12 + 4 unequal charges on the sphere S² with the Gaussian core exp(−3r²)

16 classical particles lie on the unit sphere in ℝ³: 12 of kind A with charge q = 1 and 4 of kind B with charge q = 2. A pair at chord distance r has the energy qq′ times exp(−3r²). Enclose the lowest total energy E₀.

Bounds are rounded outwards (lower ones down, upper ones up). Unless stated otherwise, gaps come from the printed bounds.

With t = x·y = 1 − r²/2, two unit charges have f(t) = exp(6t − 6). The zonal polynomials of S² are P₁ = t, P₂ = (3t² − 1)/2, P₃ = (5t³ − 3t)/2, P₄ = (35t⁴ − 30t² + 3)/8, … By the addition theorem, Σ_ij z_i z_j P_k(t_ij) ≥ 0 for any weights z.

First take z = q. Then any h = Σ c_k P_k ≤ f with c₁, c₂, … ≥ 0 gives E₀ ≥ [400c₀ − 28h(1)]/2, as Σq = 20 and Σq² = 28. That is the Delsarte–Yudin problem for M = 100/7 ≈ 14.286 equal particles. If their low multipoles vanished, a particle's partners would have Σ t^j = M⟨t^j⟩ − 1, with the uniform average ⟨t^j⟩, that is −1, 3.7619, −1, 1.8571, −1, 1.0408, … The best h of degree m touches f at the nodes t of their Gauss or Radau rule, with weights w, and proves 14 Σ w f. The table uses the unrounded t and w.
m | t (w) | f(t) | lower bound
1 | −0.075 (13.29) | 0.001578 | 0.29
2 | −1 (3.25), 0.225 (10.03) | 6.144×10⁻⁶, 0.009550 | 1.34
3 | −0.624 (6.37), 0.430 (6.92) | 5.849×10⁻⁵, 0.03271 | 3.17
4 | −1 (1.33), −0.395 (6.34), 0.506 (5.62) | 6.144×10⁻⁶, 0.0002311, 0.05154 | 4.072
5 | −0.849 (2.74), −0.251 (5.47), 0.533 (5.07) | 1.517×10⁻⁵, 0.0005501, 0.06057 | 4.343

A single h touches f at the same t for all pairs, whatever their charges. Instead give pairs of the kinds a and b their own h_ab = c_ab + Σ G_k[a, b] P_k ≤ f. If the matrices G_k are positive semidefinite, each multipole term T_k = ½ Σ_ij q_i q_j G_k[a_i, a_j] P_k(t_ij) is nonnegative, and E is a constant plus Σ_pairs qq′(f − h_ab) + Σ T_k. A certificate of degree 4, checked in interval arithmetic, is
h_AA = 0.055364 + 0.1468 P₁ + 0.15598 P₂ + 0.11122 P₃ + 0.04668 P₄
h_AB = 0.047456 + 0.11722 P₁ + 0.12038 P₂ + 0.07708 P₃ + 0.02647 P₄
h_BB = 0.039311 + 0.09361 P₁ + 0.09291 P₂ + 0.05362 P₃ + 0.01501 P₄
The G_k pass an exact positivity test, with determinants 1.4×10⁻⁶, 7.6×10⁻⁷, 2.2×10⁻⁵, 5.9×10⁻⁹. The constant is qq′c_ab for each pair, less ½q² Σ_k G_k[a, a] for each particle:
E₀ ≥ 66 × 0.055364 + 96 × 0.047456 + 24 × 0.039311 − 6 × 0.46068 − 8 × 0.25515 = 4.347984.

Semidefinite programs give the best certificates. The middle columns are the dual optimum's nearest shell with at least 0.05 partners, as t (partners), and are uncertified.
degree | A around A | A around B | B around B | lower bound | seconds
1 | −0.043 (11) | −0.083 (12) | −0.123 (3) | 0.29 | 0.07
2 | 0.27 (8.63) | 0.213 (8.38) | 0.157 (2.73) | 1.38 | 0.09
4 | 0.585 (4.85) | 0.478 (4.18) | 0.391 (2.14) | 4.349 | 0.1
5 | 0.64 (3.89) | 0.494 (4.1) | 0.4 (1.96) | 4.7481 | 0.2
6 | 0.632 (4.22) | 0.516 (2.95) | 0.419 (2.62) | 4.7884 | 0.2
10 | 0.633 (4.22) | 0.513 (2.88) | 0.429 (2.62) | 4.7986 | 0.3
18 | 0.634 (4.21) | 0.512 (2.87) | 0.43 (2.62) | 4.7996 | 0.7

The best of 800 numerical descents (point group Td) has its nearest pairs in these ranges (up to four in a row).
pairs | t (partners) | energy of all such pairs
A around A | 0.64 to 0.63 (3), −0.09 (4), −0.45 (2), −0.82 (2) | 2.0613
A around B | 0.52 (6), −0.18 (3), −0.87 (3) | 2.7583
B around B | −0.33 (3) | 0.0081
So 4.7996 ≤ E₀ ≤ 4.8277. Relative to the upper bound, the gap is 10% with a single h of degree 5, and with matrices 94% at degree 1, 71% at 2, 9.9% at 4, 1.6% at 5, 0.81% at 6, 0.60% at 10 and 0.58% at 18.

From unrounded values, the last gap comes from T₃ (72%), f − h on BB pairs (8%), T₁₀ (7%), f − h on AB pairs (5%) and other terms, each no larger (8% in all). In the degree-18 certificate, the top eigenvectors of G₁, G₂, …, times the charges, weight a B 1.55, 1.47, 1.32, 1.05, 0.6, −0.24 times as much as an A, against the charge ratio 2.